A sum of squares for two coupled anharmonic coordinates

(a) A particle in two dimensions has H = −∇² + V with V = 9x⁴ + y⁴/2 − x² + xy/2 − y²/2 (ħ²/2m = 1). E₀ is its lowest energy. Enclose E₀ between a sum of squares and a Gaussian.
(b) As in (a), with V = 9x⁴ + y⁴/2 − x² + 2xy − y²/2.
(c) As in (a), with V = 9x⁴ + y⁴/2 − x² + 4xy − y²/2.

Bounds are rounded outwards (lower ones down, upper ones up). Gaps and percentages come from the rounded numbers as printed.

(a) For any real vector field W, H = ΣAᵢ†Aᵢ + U with Aᵢ = ∂ᵢ + Wᵢ and U = V + div W − |W|². So E₀ ≥ min U.

W = (x, y) has div W = 2 and |W|² = x² + y², so
  U = 9x⁴ + y⁴/2 − 2x² + xy/2 − 3y²/2 + 2
    = 9(x² − y²/18 − 1/9)² + (17/36)(y² − 29/17)² + (xy + 1/4)² + 123/272
and E₀ ≥ 123/272 > 0.45.

W = (2x, y/2) has div W = 5/2 and |W|² = 4x² + y²/4, so
  U = 9x⁴ + y⁴/2 − 5x² + xy/2 − 3y²/4 + 5/2
    = 9(x² − y²/18 − 5/18)² + (17/36)(y² − 37/34)² + (xy + 1/4)² + 161/136
and E₀ ≥ 161/136 > 1.18.

W = (2x + y/8, x/8 + y/2) has div W = 5/2 and |W|² = 257x²/64 + 5xy/8 + 17y²/64, so
  U = 9x⁴ + y⁴/2 − 321x²/64 − xy/8 − 49y²/64 + 5/2
    = 9(x² − y²/54 − 107/384)² + (161/324)(y² − 387/448)² + (1/3)(xy − 3/16)² + 81353/57344
and E₀ ≥ 81353/57344 > 1.41.

Upper bound. Let ψ² be Gaussian with covariance C = [[α, κ], [κ, β]] and mean 0, so that its kinetic energy is tr C⁻¹/4. Here ⟨V⟩ = 27α² + 3β²/2 − α + κ/2 − β/2. With α = 1/6, β = 1/2 and κ = 0, E₀ ≤ (3/2 + 1/2) + (3/4 + 3/8 − 1/6 − 1/4) = 65/24 < 2.71.

So 1.41 ≤ E₀ ≤ 2.71, a gap of 45% of the zero-point energy (2.87). Numerically (uncertified) E₀ ≈ 2.618. On the same scale the lower bounds 0.45, 1.18 and 1.41 miss it by 76%, 50% and 42%, and the upper by 3.2%.

(b) W = (x/2, y/2) has div W = 1 and |W|² = x²/4 + y²/4, so
  U = 9x⁴ + y⁴/2 − 5x²/4 + 2xy − 3y²/4 + 1
    = 9(x² − y²/9 − 5/72)² + (7/18)(y² − 8/7)² + 2(xy + 1/2)² − 23/448
and E₀ ≥ −23/448 > −0.06.

W = (3x/2, y/2) has div W = 2 and |W|² = 9x²/4 + y²/4, so
  U = 9x⁴ + y⁴/2 − 13x²/4 + 2xy − 3y²/4 + 2
    = 9(x² − y²/9 − 13/72)² + (7/18)(y² − 10/7)² + 2(xy + 1/2)² + 185/448
and E₀ ≥ 185/448 > 0.41.

W = (2x + y/3, x/3 + 2y/3) has div W = 8/3 and |W|² = 37x²/9 + 16xy/9 + 5y²/9, so
  U = 9x⁴ + y⁴/2 − 46x²/9 + 2xy/9 − 19y²/18 + 8/3
    = 9(x² − y²/36 − 23/81)² + (71/144)(y² − 776/639)² + (1/2)(xy + 2/9)² + 6839/5751
and E₀ ≥ 6839/5751 > 1.18.

Upper bound. Here ⟨V⟩ = 27α² + 3β²/2 − α + 2κ − β/2. With α = 1/6, β = 1/2 and κ = 0, E₀ ≤ (3/2 + 1/2) + (3/4 + 3/8 − 1/6 − 1/4) = 65/24 < 2.71.

So 1.18 ≤ E₀ ≤ 2.71, a gap of 46% of the zero-point energy (3.31). Numerically (uncertified) E₀ ≈ 2.566. On the same scale the lower bounds −0.06, 0.41 and 1.18 miss it by 79%, 65% and 42%, and the upper by 4.4%.

(c) W = (x/2, y/2) has div W = 1 and |W|² = x²/4 + y²/4, so
  U = 9x⁴ + y⁴/2 − 5x²/4 + 4xy − 3y²/4 + 1
    = 9(x² − y²/18 − 13/72)² + (17/36)(y² − 103/68)² + (xy + 1)² + 2(x + y/2)² − 749/544
and E₀ ≥ −749/544 > −1.38.

W = (7x/3 + 2y/3, 2x/3 + 2y/3) has div W = 3 and |W|² = 53x²/9 + 4xy + 8y²/9, so
  U = 9x⁴ + y⁴/2 − 62x²/9 − 25y²/18 + 3
    = 9(x² − 31/81)² + (1/2)(y² − 25/18)² + 4183/5832
and E₀ ≥ 4183/5832 > 0.71.

Upper bound. Here ⟨V⟩ = 27α² + 3β²/2 − α + 4κ − β/2. With α = 1/6, β = 2/3 and κ = −1/12, E₀ ≤ (8/5 + 2/5) + (3/4 + 2/3 − 1/6 − 1/3 − 1/3) = 31/12 < 2.59.

So 0.71 ≤ E₀ ≤ 2.59, a gap of 45% of the zero-point energy (4.19). Numerically (uncertified) E₀ ≈ 2.383. On the same scale the lower bounds −1.38 and 0.71 miss it by 90% and 40%, and the upper by 4.9%.